Ground-state bootstrap of an anharmonic well in a magnetic field

A spinless particle of unit mass and charge moves in ℝ², with ħ = 1, in a uniform field B = 2 across the plane. H = ½(p − A)² + V, with A = ½B(−y, x) and
  V = −2(x² + y²) + 0.5(x² + y²)² + 0.25(x² + y²)³.
Bound the ground energy E₀ on both sides.

Bounds, including those on V and trial energies, are rounded outwards (lower ones down, upper ones up). Widths, growth factors and percentages come from the printed numbers, and keep two significant digits.

Expanded,
  H = 0.5p_x² + 0.5p_y² − xp_y + yp_x + 0.25x⁶ + 0.75x⁴y² + 0.75x²y⁴ + 0.25y⁶ + 0.5x⁴ + x²y² + 0.5y⁴ − 1.5x² − 1.5y².
Means are averaged over the symmetries (x, y) → (−x, −y); y → −y with complex conjugation; (x, y) → (y, −x). H also conserves xp_y − yp_x. The equations of motion are
  i[H, x] = p_x + y
  i[H, y] = p_y − x
  i[H, p_x] = p_y − 1.5x⁵ − 3x³y² − 1.5xy⁴ − 2x³ − 2xy² + 3x
  i[H, p_y] = −p_x − 1.5x⁴y − 3x²y³ − 1.5y⁵ − 2x²y − 2y³ + 3y
and stationarity gives
  O = xp_x: ⟨p_x²⟩ + ⟨xp_y⟩ + ⟨yp_x⟩ − 1.5⟨x⁶⟩ − 3⟨x⁴y²⟩ − 1.5⟨x²y⁴⟩ − 2⟨x⁴⟩ − 2⟨x²y²⟩ + 3⟨x²⟩ = 0
  O = yp_y: ⟨p_y²⟩ − ⟨xp_y⟩ − ⟨yp_x⟩ − 1.5⟨x⁴y²⟩ − 3⟨x²y⁴⟩ − 1.5⟨y⁶⟩ − 2⟨x²y²⟩ − 2⟨y⁴⟩ + 3⟨y²⟩ = 0
No operator lowers the ground energy, so ⟨O†[H, O]⟩ ≥ 0:
  O = x − iy: −⟨xp_y⟩ + ⟨yp_x⟩ + ⟨x²⟩ + ⟨y²⟩ + 1 ≥ 0
  O = p_x + ip_y: −⟨p_x²⟩ − ⟨p_y²⟩ + 1.5⟨x⁵p_y⟩ − 1.5⟨x⁴yp_x⟩ + 3⟨x³y²p_y⟩ − 3⟨x²y³p_x⟩ + 1.5⟨xy⁴p_y⟩ − 1.5⟨y⁵p_x⟩ + 2⟨x³p_y⟩ − 2⟨x²yp_x⟩ + 2⟨xy²p_y⟩ − 2⟨y³p_x⟩ − 3⟨xp_y⟩ + 3⟨yp_x⟩ + 4.5⟨x⁴⟩ + 9⟨x²y²⟩ + 4.5⟨y⁴⟩ + 4⟨x²⟩ + 4⟨y²⟩ − 3 ≥ 0
  O = p_x − ip_y: ⟨p_x²⟩ + ⟨p_y²⟩ − 1.5⟨x⁵p_y⟩ + 1.5⟨x⁴yp_x⟩ − 3⟨x³y²p_y⟩ + 3⟨x²y³p_x⟩ − 1.5⟨xy⁴p_y⟩ + 1.5⟨y⁵p_x⟩ − 2⟨x³p_y⟩ + 2⟨x²yp_x⟩ − 2⟨xy²p_y⟩ + 2⟨y³p_x⟩ + 3⟨xp_y⟩ − 3⟨yp_x⟩ + 4.5⟨x⁴⟩ + 9⟨x²y²⟩ + 4.5⟨y⁴⟩ + 4⟨x²⟩ + 4⟨y²⟩ − 3 ≥ 0
  O = p_x − ix: −⟨p_x²⟩ + ⟨xp_y⟩ − ⟨yp_x⟩ − 1.5⟨x⁶⟩ − 3⟨x⁴y²⟩ − 1.5⟨x²y⁴⟩ + 1.75⟨x⁴⟩ + 2.5⟨x²y²⟩ + 0.75⟨y⁴⟩ + 6⟨x²⟩ + ⟨y²⟩ − 1 ≥ 0
  O = p_y − iy: −⟨p_y²⟩ + ⟨xp_y⟩ − ⟨yp_x⟩ − 1.5⟨x⁴y²⟩ − 3⟨x²y⁴⟩ − 1.5⟨y⁶⟩ + 0.75⟨x⁴⟩ + 2.5⟨x²y²⟩ + 1.75⟨y⁴⟩ + ⟨x²⟩ + 6⟨y²⟩ − 1 ≥ 0
Products of x and p are Weyl-ordered.

The lowest Landau level and V ≥ −1.263, which a sum of squares proves, give E₀ ≥ −0.263. With mixed moments, H equals 0.1 + Σ v†Gv, where the positive pivots of G's Gaussian elimination show that it is a sum of squares:
  v = (y², x², 1), G = [0.472, 0.522, −0.5285; 0.522, 0.582, −0.5875; −0.5285, −0.5875, 0.62], pivots ≈ 0.47, 0.0047, 0.026
    v†Gv = 0.582x⁴ + 1.044x²y² + 0.472y⁴ − 1.175x² − 1.057y² + 0.62
  v = (p_y, ip_x, iy³, xy², x³, iy, x), G = [0.5, −0.289, −0.228, 0, 0, −0.464, −0.5; −0.289, 0.5, 0, 0.474, 0.281, 0.5, 0.256; −0.228, 0, 0.25, −0.188, −0.112, 0.014, 0.242; 0, 0.474, −0.188, 0.75, 0.375, 0.33, −0.022; 0, 0.281, −0.112, 0.375, 0.25, 0.196, −0.041; −0.464, 0.5, 0.014, 0.33, 0.196, 0.715, 0.441; −0.5, 0.256, 0.242, −0.022, −0.041, 0.441, 0.518], pivots ≈ 0.50, 0.33, 0.094, 0.075, 0.0045, 0.0036, 0.0012
    v†Gv = 0.5p_x² + 0.5p_y² − xp_y + yp_x + 0.25x⁶ + 0.75x⁴y² + 0.75x²y⁴ + 0.25y⁶ − 0.082x⁴ − 0.044x²y² + 0.028y⁴ − 0.325x² − 0.443y² − 0.72
So E₀ ≥ 0.1.

By themselves, squares O†O with O above weight 3 add nothing, since their leading terms can't cancel. They count in the rows that impose both ⟨O†O⟩ ≥ 0 and ⟨O†[H, O]⟩ ≥ 0. The weights are 1 for x and y and 3 for each momentum. The table has the least and greatest ⟨H⟩ that the constraints allow, for all O up to a weight, from exactly checked semidefinite duals. The width between them is relative to E₀ − min V ≈ 1.74.

constraints | free moments | lower | upper | width | seconds
squares only | 9 | 0.23 | none | — | 0.02
both, weight 3 | 11 | 0.23 | 0.88 | 0.37 | 0.05
both, weight 4 | 18 | 0.455 | 0.615 | 0.092 | 0.09
both, weight 5 | 28 | 0.47511 | 0.573 | 0.056 | 0.2
both, weight 6 | 37 | 0.4753966 | 0.475469 | 4.2×10⁻⁵ | 0.8
both, weight 7 | 52 | 0.47539863 | 0.47539864 | 5.7×10⁻⁹ | 2

A trial state with 46 oscillator states a mode gives E₀ ≤ 0.47539864. With constraints left out at weight 6, each bound's distance from the opposite end of the best interval, [0.47539863, 0.47539864], grows by the factor in brackets:

restriction | lower | upper
momenta appear in no product | 0.402 (×36000) | 0.88 (×5700)
no product of two momenta | 0.4753904 (×4.0) | 0.573 (×1400)
no O above weight 3 mixes variables | 0.462 (×6600) | 0.66 (×2600)
⟨O†[H, O]⟩ ≥ 0 only to weight 5, stationarity kept | 0.4753966 (×1.0) | 0.47637 (×14)
⟨O†O⟩ only to weight 5 | 0.47527 (×63) | 0.496 (×290)

With ⟨H⟩ at most the trial state's energy, the constraints bound other means, beside uncertified values.

mean of | certified at weight 6 | an optimum with squares only
L = xp_y − yp_x | [−0.00001, 0.00001] | 0.46
x² + y² | [0.71720, 0.71725] | 1.00
(x² + y²)² | [0.85603, 0.85607] | 1.01

The trial states (x + iy)ᵐ exp(−(x² + y²)/4v) have energies
  m = 0: 0.25/v − 3v + 4v² + 12v³ ≤ 0.618 at v = 0.3
  m = 1: 0.5/v − 1 − 6v + 12v² + 48v³ ≤ 0.999 at v = 0.24
At B = 0, weight 6 and a trial state put the ground energy in [0.094312, 0.094316], so the diamagnetic shift is in [0.38108263, 0.38108664]. Keeping the zero-field state adds B²⟨x² + y²⟩/8 ≈ 0.4049, which is 6.2% above the shift's upper bound. In other fields, at weight 6:

B | E₀ | ⟨xp_y − yp_x⟩
1 | [0.19398, 0.19432] | [−0.0001, 0.0002]
3 | [0.893135, 0.893157] | [−0.0001, 0.0001]
4 | [1.279, 1.368] | [0.43, 1.29]